Ising star of seven spins with a staggered mode

With Pauli matrices X, Y, Z, and no cut-off on the quanta, whose energy is the unit,
H = h + a†a + gV(a + a†), g = 0.2,
h = X₁ + X₂ + X₃ + X₄ + X₅ + X₆ + X₇ − 0.25(Z₁Z₂ + Z₁Z₃ + Z₁Z₄ + Z₁Z₅ + Z₁Z₆ + Z₁Z₇),
V = Z₁ − Z₂ − Z₃ − Z₄ − Z₅ − Z₆ − Z₇.
Enclose the lowest energy E.

Bounds are rounded outwards (lower ones down, upper ones up). Gaps come from the printed numbers.

h has the lowest level −7.0952. With |A|² = A†A, dropping |a + gV|² leaves h − 0.04V² ≥ −7.371, where
V² = 7 − 2(Z₁Z₂ + Z₁Z₃ + Z₁Z₄ + Z₁Z₅ + Z₁Z₆ + Z₁Z₇ − Z₂Z₃ − Z₂Z₄ − Z₂Z₅ − Z₂Z₆ − Z₂Z₇ − Z₃Z₄ − Z₃Z₅ − Z₃Z₆ − Z₃Z₇ − Z₄Z₅ − Z₄Z₆ − Z₄Z₇ − Z₅Z₆ − Z₅Z₇ − Z₆Z₇).
The bound ignores the commutators
C = [h, V] = −2i(Y₁ − Y₂ − Y₃ − Y₄ − Y₅ − Y₆ − Y₇),
D = [V, C] = −4(X₁ + X₂ + X₃ + X₄ + X₅ + X₆ + X₇),
C†C = 28 − 8(Y₁Y₂ + Y₁Y₃ + Y₁Y₄ + Y₁Y₅ + Y₁Y₆ + Y₁Y₇ − Y₂Y₃ − Y₂Y₄ − Y₂Y₅ − Y₂Y₆ − Y₂Y₇ − Y₃Y₄ − Y₃Y₅ − Y₃Y₆ − Y₃Y₇ − Y₄Y₅ − Y₄Y₆ − Y₄Y₇ − Y₅Y₆ − Y₅Y₇ − Y₆Y₇).

Eigenstates have ⟨[H, Va]⟩ = ⟨(C − V)a − gV²⟩ = 0. Adding cg times this and its adjoint turns the square into |a + g(1 − c)V − gcC|², and leaves h − g²[(1 + c²)V² − c(1 − c)D + c²C†C]. Its lowest level, a lower bound on E for any c, is at least −7.286 at c = 0.1, −7.262 at 0.15, −7.250 at 0.2, −7.252 at 0.25 and −7.266 at 0.3 (near the best of eleven values tried, 60 ms in all). For c = 0.2 the operator is
h − 0.0416V² + 0.0064D − 0.0016C†C = −0.336 + 0.9744(X₁ + X₂ + X₃ + X₄ + X₅ + X₆ + X₇) + 0.0128(Y₁Y₂ + Y₁Y₃ + Y₁Y₄ + Y₁Y₅ + Y₁Y₆ + Y₁Y₇ − Y₂Y₃ − Y₂Y₄ − Y₂Y₅ − Y₂Y₆ − Y₂Y₇ − Y₃Y₄ − Y₃Y₅ − Y₃Y₆ − Y₃Y₇ − Y₄Y₅ − Y₄Y₆ − Y₄Y₇ − Y₅Y₆ − Y₅Y₇ − Y₆Y₇) − 0.1668(Z₁Z₂ + Z₁Z₃ + Z₁Z₄ + Z₁Z₅ + Z₁Z₆ + Z₁Z₇) − 0.0832(Z₂Z₃ + Z₂Z₄ + Z₂Z₅ + Z₂Z₆ + Z₂Z₇ + Z₃Z₄ + Z₃Z₅ + Z₃Z₆ + Z₃Z₇ + Z₄Z₅ + Z₄Z₆ + Z₄Z₇ + Z₅Z₆ + Z₅Z₇ + Z₆Z₇).

The adiabatic bound works with the coordinate q = (a + a†)/2 instead. The zero-point energy of an oscillator of frequency κ gives a†a ≥ (1 − κ²)q² − (1 − κ)/2, and what is left can be minimized at each q. The lowest level of h + 0.4qV is concave in q, so it lies above its chords, and its slope is at most 2.8 in size. At q = 0, ±0.2, …, ±1.6 it is at least −7.096, −7.115, −7.172, −7.266, −7.394, −7.554, −7.743, −7.959, −8.199. With κ = 0.65 the worst piece is −3.719 − 2.8q + 0.5775q² − 0.175, at q ≈ 2.424, so E ≥ −7.288. A finer and wider grid gives −7.241 at κ = 0.75, and a coherent state at q = 0 gives E ≤ −7.095.

Ritz gives −7.174 with 1 quantum, −7.1854 with 2 and −7.187213 with 4. From below, E ≥ x if every 128×128 pivot Fₙ = h + n − x − (n + 1)g²VFₙ₊₁⁻¹V is positive, where a completed square shows Fₙ ≥ n/2 for large n. With that and Ritz at 19 quanta, E is in [−7.1872398, −7.1872397] (0.4 s). Relative to the shift from h's level (≈ 0.0920) the gaps are 200% (square), 68% (commutator) and 58% (adiabatic).

uncertified means | h | V² | D | C†C
lowest level at c = 0 | −7.06 | 7.71 | 27.51 | 26.70
at c = 0.2 | −7.07 | 7.56 | 27.48 | 27.37
Ritz state, with ⟨a†a⟩ ≈ 0.047 | −7.02 | 7.05 | 27.27 | 32.17

As g varies, with the lower bounds on the left:
g | square | commutator (c) | adiabatic (κ) | E | coherent state
0.05 | −7.111 | −7.104 (0.2) | −7.104 (0.985) | [−7.101, −7.100] | −7.095
0.1 | −7.159 | −7.130 (0.2) | −7.129 (0.94) | [−7.116, −7.115] | −7.095
0.15 | −7.243 | −7.177 (0.2) | −7.171 (0.85) | [−7.144, −7.143] | −7.095
0.2 | −7.371 | −7.250 (0.2) | −7.241 (0.75) | [−7.188, −7.187] | −7.095
0.3 | −7.838 | −7.556 (0.25) | −7.518 (0.3) | [−7.378, −7.377] | −7.109
0.4 | −9.050 | −8.783 (0.15) | −8.911 (0.05) | [−8.522, −8.521] | −8.421